Boundary terms in a cluster bound for the extended Hubbard model of poly(butadiynylene 2,5-pyrrolylene)

An infinite chain of C8H3N units is modelled by one π orbital on each of the sites A, B, C, D, E, F, G, L (carbon); M (NH). Each cell's bonds, with the far end's cell offset in brackets, are of six types:
  α: A–B, C–D, with t = 3
  β: E–F, G–L, with t = 2.6
  γ: B–C, with t = 2.2
  δ: D–E, L–A(1), with t = 2.2
  ζ: F–G, with t = 2.2
  θ: E–M, L–M, with t = 2.1
Coordination numbers are 2 for A, B, C, D, F, G and M, and 3 for E and L.

  H = Σ_bonds [−t T_ij + V q_i q_j] + Σ_sites [(U/2) q_i² + ε q_i],

with T_ij = Σ_σ (c†_iσ c_jσ + h.c.) and q_i = n_i − Z_i. Here V = 2 and U = 6; ε = 0, Z = 1 on A, B, C, D, E, F, G and L; ε = −1, Z = 2 on M. Energies are in eV. There are n = 10/9 electrons per site, or 10 per cell, and e is the ground-state energy per site.

Take the clusters I = B0 C0 D0 E0 F0 G0 and II = D0 E0 F0 G0 L0 M0, with sites numbered 1 to 6 in that order. Sites are named by position, so B1 is site B of cell 1. Which equalities between the means of equivalent operators raise their lower bound on e most, starting from equal weights?

Bounds are rounded outwards (lower ones down, upper ones up). Gaps and percentages come from the printed numbers.

Averaging a ground state over the lattice's symmetries keeps its energy and gives equivalent terms equal means. The equivalent sites are A ~ D, B ~ C, E ~ L and F ~ G. So if a cluster operator h has the same total coefficient, for each type of term, as one cell of H − μ Σ q_i, then 9e = ⟨h⟩, which is at least the lowest level λ of h over all sectors of particle number and Sᶻ. Each bound has its own best μ, and a cluster's means refer to a mixture of the lowest states of h with the right density. Cluster I has the bonds α 23, β 45, γ 12, δ 34, ζ 56. Cluster II has the bonds β 23 45, δ 12, ζ 34, θ 26 56. Equal weights on all their symmetric copies give
  h on I = −6 T_23 − (26/15) T_45 − 2.2(T_12 + T_34) − 1.1 T_56 + 3(q_1² + q_2² + q_3²) + 2 q_4² + 1.5(q_5² + q_6²) + 4 q_2 q_3 + (4/3) q_4 q_5 + 2(q_1 q_2 + q_3 q_4) + q_5 q_6 − μ[(q_1 + q_2 + q_3) + (2/3) q_4 + 0.5(q_5 + q_6)],
  h on II = −(26/15)(T_23 + T_45) − 2.2 T_12 − 1.1 T_34 − 2.1(T_26 + T_56) + 3(q_1² + q_6²) + 2(q_2² + q_5²) + 1.5(q_3² + q_4²) + (4/3)(q_2 q_3 + q_4 q_5) + 2(q_1 q_2 + q_2 q_6 + q_5 q_6) + q_3 q_4 − q_6 − μ[(q_1 + q_6) + (2/3)(q_2 + q_5) + 0.5(q_3 + q_4)],
and, adding the two λ, e ≥ −2.6449 at μ ≈ 1.63. The largest sector has 400 states. Some of the means that should agree are (uncertified)
  q_3² in I 0.464, q_1² in II 0.254;
  q_1² in I 0.110, q_2² in I 0.466;
  q_4² in I 0.361, q_2² in II 0.428, q_5² in II 0.388;
  q_5² in I 0.396, q_6² in I 0.187, q_3² in II 0.319, q_4² in II 0.399;
  T_45 in I 1.511, T_23 in II 1.145, T_45 in II 1.616;
  q_4 q_5 in I −0.252, q_2 q_3 in II −0.164, q_4 q_5 in II −0.272;
  T_34 in I 0.641, T_12 in II 1.311;
  q_3 q_4 in I −0.084, q_1 q_2 in II −0.190;
  T_56 in I 1.063, T_34 in II 0.912;
  q_3 in I 0.003, q_1 in II 0.083;
  q_1 in I 0.029, q_2 in I 0.012;
  q_4 in I 0.038, q_2 in II 0.023, q_5 in II 0.057;
  q_5 in I −0.032, q_6 in I 0.001, q_3 in II 0.014, q_4 in II 0.040;
  T_26 in II 0.665, T_56 in II 0.732;
  q_2 q_6 in II −0.079, q_5 q_6 in II −0.099.

Upper bounds come from trial states. Uncorrelated sites, filled at random so as to minimize just the on-site terms, have energy 0. A Hartree–Fock state with no appreciable local spins and about equal densities on equivalent sites gives e ≤ −2.1477. Matrix-product states of bond dimension 16, 40 and 100 give e ≤ −2.2698, −2.2778 and −2.2781. A gap is the distance from a lower bound to −2.2781, relative to the energy 2.2781 gained over the uncorrelated sites.

If operators O₁ and O₂ are equivalent in the lattice, a multiple of O₁ − O₂ may be added to h, and the best one forces ⟨O₁⟩ = ⟨O₂⟩. We write Y_ij = Σ_σ (c†_iσ c_jσ + h.c.)(n_i,−σ − n_j,−σ)². For the five types of operator whose means disagree most, among simple ones on up to three orbitals, imposing just the most violated relation gives
  Y_12 in II − Y_34 in I, with mean 0.679: e ≥ −2.6155;
  T_12 in II − T_34 in I, with mean 0.670: e ≥ −2.6173;
  Y_45 in II − Y_23 in II, with mean 0.535: e ≥ −2.6228;
  q_3² T_45 in I − q_1² T_23 in II, with mean 0.524: e ≥ −2.5962;
  T_45 in II − T_23 in II, with mean 0.471: e ≥ −2.6234.
Each step below makes such trials and keeps the best, reoptimizing all coefficients. An arrow is a translation, and ~ another symmetry.
step | O₁ | O₂ | their sites | ⟨O₁⟩, ⟨O₂⟩ before | both after | lower bound | its rise as a share of the starting gap
1 | q_3² T_45 in I | q_1² T_23 in II | D0 E0 F0 → D0 E0 F0 | 0.697, 0.173 | 0.367 | −2.5962 | 13%
2 | T_12 in II | T_34 in I | D0 E0 → D0 E0 | 1.391, 0.762 | 0.990 | −2.5683 | 7.6%
3 | Y_56 in I | Y_34 in II | F0 G0 → F0 G0 | 1.517, 0.609 | 0.843 | −2.5338 | 9.4%
4 | q_2² in I | q_1² in I | C0 ~ B0 | 0.431, 0.152 | 0.400 | −2.4774 | 15%
5 | q_3² in II | q_6² in I | F0 ~ G0 | 0.428, 0.166 | 0.378 | −2.4573 | 5.5%
6 | q_3² T_56 in I | q_1² T_34 in II | D0 F0 G0 → D0 F0 G0 | 0.552, 0.397 | 0.510 | −2.4503 | 1.9%
7 | Y_45 in II | Y_23 in II | G0 L0 ~ E0 F0 | 1.096, 0.948 | 0.991 | −2.4480 | 0.6%
8 | T_56 in II | T_26 in II | L0 M0 ~ E0 M0 | 0.916, 0.765 | 0.836 | −2.4449 | 0.8%
9 | q_2² T_34 in II | q_5² T_34 in II | E0 F0 G0 ~ L0 F0 G0 | 0.587, 0.446 | 0.542 | −2.4410 | 1.1%
10 | q_5 T_34 in II | q_4 T_56 in I | L0 F0 G0 ~ E0 F0 G0 | 0.254, −0.023 | 0.116 | −2.4358 | 1.4%
11 | q_1 T_34 in II | q_3 T_56 in I | D0 F0 G0 → D0 F0 G0 | 0.183, −0.020 | 0.014 | −2.4339 | 0.5%
12 | T_13 in II | T_35 in I | D0 F0 → D0 F0 | 0.084, −0.063 | −0.007 | −2.4321 | 0.5%

Steps 1, 3, 6, 7, 9, 10, 11 and 12 bring in operators that h did not contain. Rounded to three decimals, the final certificate, at μ = 0.391, adds to h
  1.219(q_3² T_45 in I − q_1² T_23 in II) + 0.841(T_12 in II − T_34 in I) + 0.454(Y_56 in I − Y_34 in II) + 2.588(q_2² in I − q_1² in I) + 1.151(q_3² in II − q_6² in I) + 0.851(q_3² T_56 in I − q_1² T_34 in II) + 0.614(Y_45 in II − Y_23 in II) + 0.711(T_56 in II − T_26 in II) + 0.649(q_2² T_34 in II − q_5² T_34 in II) + 0.387(q_5 T_34 in II − q_4 T_56 in I) + 0.243(q_1 T_34 in II − q_3 T_56 in I) + 0.224(T_13 in II − T_35 in I).
With 0, 1, 2, … electrons the lowest levels are about 25.01, 7.66, −4.18, −9.11, −12.41, −13.52, −14.030, −14.030, −13.61, −10.89, −6.26, 4.79, 21.36 on I; 40.90, 24.82, 12.22, 4.50, −1.83, −5.85, −7.859, −7.858, −7.858, −5.69, −0.94, 6.68, 15.51 on II. The proved minima give e ≥ [−14.0302 − 7.8587]/9 = −2.4321.

Optimizing the weights of H's terms imposes 24 relations and gives −2.4264. Whole families, with S_i the spin at i, P_ij = c†_i↑ c†_i↓ c_j↓ c_j↑ + h.c., X_ij = Σ_σ (c†_iσ c_jσ + h.c.)(n_i,−σ − ½), S_ij = ½ c†_i σ c_j + h.c. (σ being the Pauli matrices) and R_kij = c†_k↑ c†_k↓ (c_i↓ c_j↑ + c_j↓ c_i↑) + h.c., add to that:
family | more relations | lower bound | share of that gap closed
+ T_ij | 5 | −2.4161 | 6.9%
+ S_k·S_ij | 26 | −2.4192 | 4.9%
+ q_k² T_ij | 26 | −2.4192 | 4.9%
+ R_kij | 26 | −2.4196 | 4.6%
+ Y_ij | 10 | −2.4223 | 2.8%
+ q_k T_ij | 26 | −2.4225 | 2.6%
+ q_k S_i·S_j | 26 | −2.4232 | 2.2%
+ X_ij | 23 | −2.4237 | 1.8%
+ q_k² S_i·S_j | 26 | −2.4243 | 1.4%
+ S_i·S_j | 10 | −2.4247 | 1.1%
+ P_ij | 10 | −2.4248 | 1.1%
+ q_i q_j | 5 | −2.4252 | 0.8%
+ q_i q_j² | 23 | −2.4254 | 0.7%
+ q_k q_i q_j | 8 | −2.4258 | 0.4%
+ q_i² q_j² | 10 | −2.4262 | 0.1%
+ the families on up to two orbitals together | 96 | −2.4117 | 10%
The first eight families' largest mismatches at the optimized weights are T_36 in I −0.377 against T_14 in II −0.502; S_4·S_13 in II 0.155 against S_6·S_35 in I 0.118; q_5² T_36 in I −0.160 against q_3² T_14 in II −0.215; R_346 in I −0.073 against R_124 in II −0.121; Y_36 in I −0.204 against Y_14 in II −0.282; q_5 T_34 in II 0.120 against q_4 T_56 in I 0.081; q_4 S_5·S_6 in I −0.016 against q_5 S_3·S_4 in II −0.030; X_56 in I 0.051 against X_65 in I −0.009.
The last row took 12 s from a warm start, and the twelve chosen relations reach 91% of its gain over their starting point.

The gap 0.1336 of the best bound splits among the terms of H by the difference of their uncertified means:
term | coefficient per site | mean in the bound | in the best trial state | part of the gap
q_i² on A and D | 2/3 | 0.404 | 0.381 | −0.015
q_i² on B and C | 2/3 | 0.403 | 0.382 | −0.014
q_i² on E and L | 2/3 | 0.419 | 0.405 | −0.009
q_i² on F and G | 2/3 | 0.398 | 0.391 | −0.005
q_i² on M | 1/3 | 0.267 | 0.260 | −0.002
q_i on M | −1/9 | −0.248 | −0.242 | −0.001
T_ij on α bonds | −2/3 | 1.600 | 1.702 | −0.068
q_i q_j on α bonds | 4/9 | −0.278 | −0.294 | −0.007
T_ij on β bonds | −26/45 | 1.306 | 1.487 | −0.105
q_i q_j on β bonds | 4/9 | −0.201 | −0.233 | −0.014
T_ij on γ bonds | −11/45 | 1.017 | 0.656 | 0.088
q_i q_j on γ bonds | 2/9 | −0.149 | −0.081 | 0.015
T_ij on δ bonds | −22/45 | 0.961 | 0.656 | 0.149
q_i q_j on δ bonds | 4/9 | −0.137 | −0.083 | 0.024
T_ij on ζ bonds | −11/45 | 1.266 | 0.992 | 0.067
q_i q_j on ζ bonds | 2/9 | −0.192 | −0.136 | 0.012
T_ij on θ bonds | −7/15 | 0.782 | 0.750 | 0.015
q_i q_j on θ bonds | 4/9 | −0.108 | −0.100 | 0.004

Result: −2.4117 ≤ e ≤ −2.2781 eV, a gap of 5.9%. The lower bound comes from adding the families on up to two orbitals together, by a separate certificate that is not shown. The best mean-field energy found, −2.1477, is too high by 0.1304 to 0.2640.